Casimir bounds for Ni₈Cu₆ as a 14-site fragment of the honeycomb lattice

Sites 1, 2, 3, 6, 9, 12, 13, 14 are Ni²⁺ (s = 1); sites 4, 5, 7, 8, 10, 11 are Cu²⁺ (s = 1/2). H = Σ J Sᵢ·Sⱼ over 15 bonds (model values, cm⁻¹):
J = 60 on 1–4, 2–5, 3–4, 4–7, 5–6, 5–8, 7–8, 7–10, 8–11, 9–10, 10–13, 11–12, 11–14
J = 10 on 1–2, 13–14
Bound E₀, the lowest of its 419,904 energies, by splitting H into solvable pieces.

Bounds are rounded outwards (lower ones down, upper ones up). Gaps, the slack and its shares come from the printed numbers.

If H is a sum of pieces, E₀ is at least the sum of their lowest eigenvalues. S(A) sums the spins on the sites A, so S(A)² = Σ s(s+1) + 2Σ Sᵢ·Sⱼ. Two such spins of sizes a and b, coupled to c (written a ⊗ b → c), have S(A)·S(B) = [c(c+1) − a(a+1) − b(b+1)]/2. Images are under the 4 symmetries generated by (1 2)(3 6)(4 5)(7 8)(9 12)(10 11)(13 14) and (1 13)(2 14)(3 9)(4 10)(5 11)(6 12).

Minimizing each bond, E₀ ≥ −2×10×1×(1 + 1) − 8×60×(1/2)×(1 + 1) − 5×60×(1/2)×(1/2 + 1) = −745. That would need S₄·S(1,3,7) = −2×1 − 0.75 = −2.75, below its minimum −1.75.

A star is a site with some of its neighbours. A linear program shares the couplings among stars:
  60 S₄·S(1,3,7) ≥ −60×(1/2)×(5/2 + 1) = −105; likewise S₅·S(2,6,8), S₁₀·S(7,9,13) and S₁₁·S(8,12,14)
  10 S₁·S₂ ≥ −10×1×(1 + 1) = −20; likewise S₁₃·S₁₄
  60 S₇·S₈ ≥ −60×(1/2)×(1/2 + 1) = −45
So E₀ ≥ −4×105 − 2×20 − 45 = −505.

Any state's mean energy bounds E₀ from above. A collinear state with 2, 4, 6, 8, 10, 12, 14 down satisfies every bond and gives −8×30 − 5×15 − 2×10 = −335. In a coupled state Sᵢ acts as gᵢS(A) (projection theorem), with g = 1 at first. Joining A to B adds the energy K times the product S(A)·S(B), where K = Σ J gᵢgⱼ over the bonds between them:
  Align S(1,3,7) to 5/2: g = 1/5 for s = 1/2 and 2/5 for s = 1.
  Align S(2,6,8) to 5/2: g = 1/5 for s = 1/2 and 2/5 for s = 1.
  Align S(9,13) to 2: g = 1/2.
  Align S(12,14) to 2: g = 1/2.
  S₁₁ with S(12,14), 1/2 ⊗ 2 → 3/2: product (3.75 − 0.75 − 6)/2 = −1.5, K = 2×60×(1/2) = 60, energy −90; g scales by (0.75 − 1.5)/3.75 = −1/5 and 6/5.
  S(2,6,8) with S₅, 5/2 ⊗ 1/2 → 2: product (6 − 8.75 − 0.75)/2 = −1.75, K = 2×60×(2/5) + 60×(1/5) = 60, energy −105; g scales by (8.75 − 1.75)/6 = 7/6 and −1/6.
  S(2,5,6,8) with S(11,12,14), 2 ⊗ 3/2 → 7/2: product (15.75 − 6 − 3.75)/2 = 3, K = 60×(−1/5)×(7/30) = −2.8, energy −8.4; g scales by (6 + 3)/15.75 = 4/7 and 3/7.
  S(1,3,7) with S₄, 5/2 ⊗ 1/2 → 2: product (6 − 8.75 − 0.75)/2 = −1.75, K = 2×60×(2/5) + 60×(1/5) = 60, energy −105; g scales by (8.75 − 1.75)/6 = 7/6 and −1/6.
  S(9,13) with S₁₀, 2 ⊗ 1/2 → 3/2: product (3.75 − 6 − 0.75)/2 = −1.5, K = 2×60×(1/2) = 60, energy −90; g scales by (6 − 1.5)/3.75 = 6/5 and −1/5.
  S(1,3,4,7) with S(9,10,13), 2 ⊗ 3/2 → 7/2: product (15.75 − 6 − 3.75)/2 = 3, K = 60×(−1/5)×(7/30) = −2.8, energy −8.4; g scales by (6 + 3)/15.75 = 4/7 and 3/7.
  S(1,3,4,7,9,10,13) with S(2,5,6,8,11,12,14), 7/2 ⊗ 7/2 → 0: product (0 − 15.75 − 15.75)/2 = −15.75, K = 10×(4/15)×(4/15) + 60×(2/15)×(2/15) + 10×(9/35)×(9/35) = 5378/2205, energy −2689/70.
So E₀ ≤ −2×90 − 2×105 − 2×8.4 − 2689/70 = −6233/14, with S = 0.

method | certified E₀ | relative gap to −466.27
15 bonds | ≥ −745.00 | 60%
+ 28 stars | ≥ −505.00 | 8.3%
+ mixtures of S(A)², S(B)², S(A)·S(B) on pairs, ≤ 6 connected sites, stars or bicliques (0.1 s) | ≥ −505.00 | 8.3%
SDP, ⟨O†O⟩ ≥ 0 for O linear in the spins (28 moments, <0.1 s) | ≥ −852.88 | 83%
SDP, O quadratic (989 moments, 2 s) | ≥ −468.50 | 0.48%
collinear | ≤ −335.00 | 28%
coupled | ≤ −445.21 | 4.5%
matrix-product state (80 multiplets kept, S = 0, 0.8 s) | ≤ −466.27 | 0

Uncertified ⟨Sᵢ·Sⱼ⟩, averaged over images, in the matrix-product state (coupled state in brackets): −1.415 (−1.081) on 1–2, −0.698 (−0.725) on 1–4, −0.742 (−0.725) on 3–4, −0.261 (−0.245) on 4–7, −0.495 (−0.280) on 7–8. The last split's slack, −466.27 + 505 = 38.73, divides among its pieces by how far their means in that state (from unrounded correlations) exceed their minima:
piece | mean | minimum | share with images
60 S₇·S₈ | −29.7 | −45 | 40%
60 S₄·S(1,3,7) | −102.07 | −105 | 30%
10 S₁·S₂ | −14.15 | −20 | 30%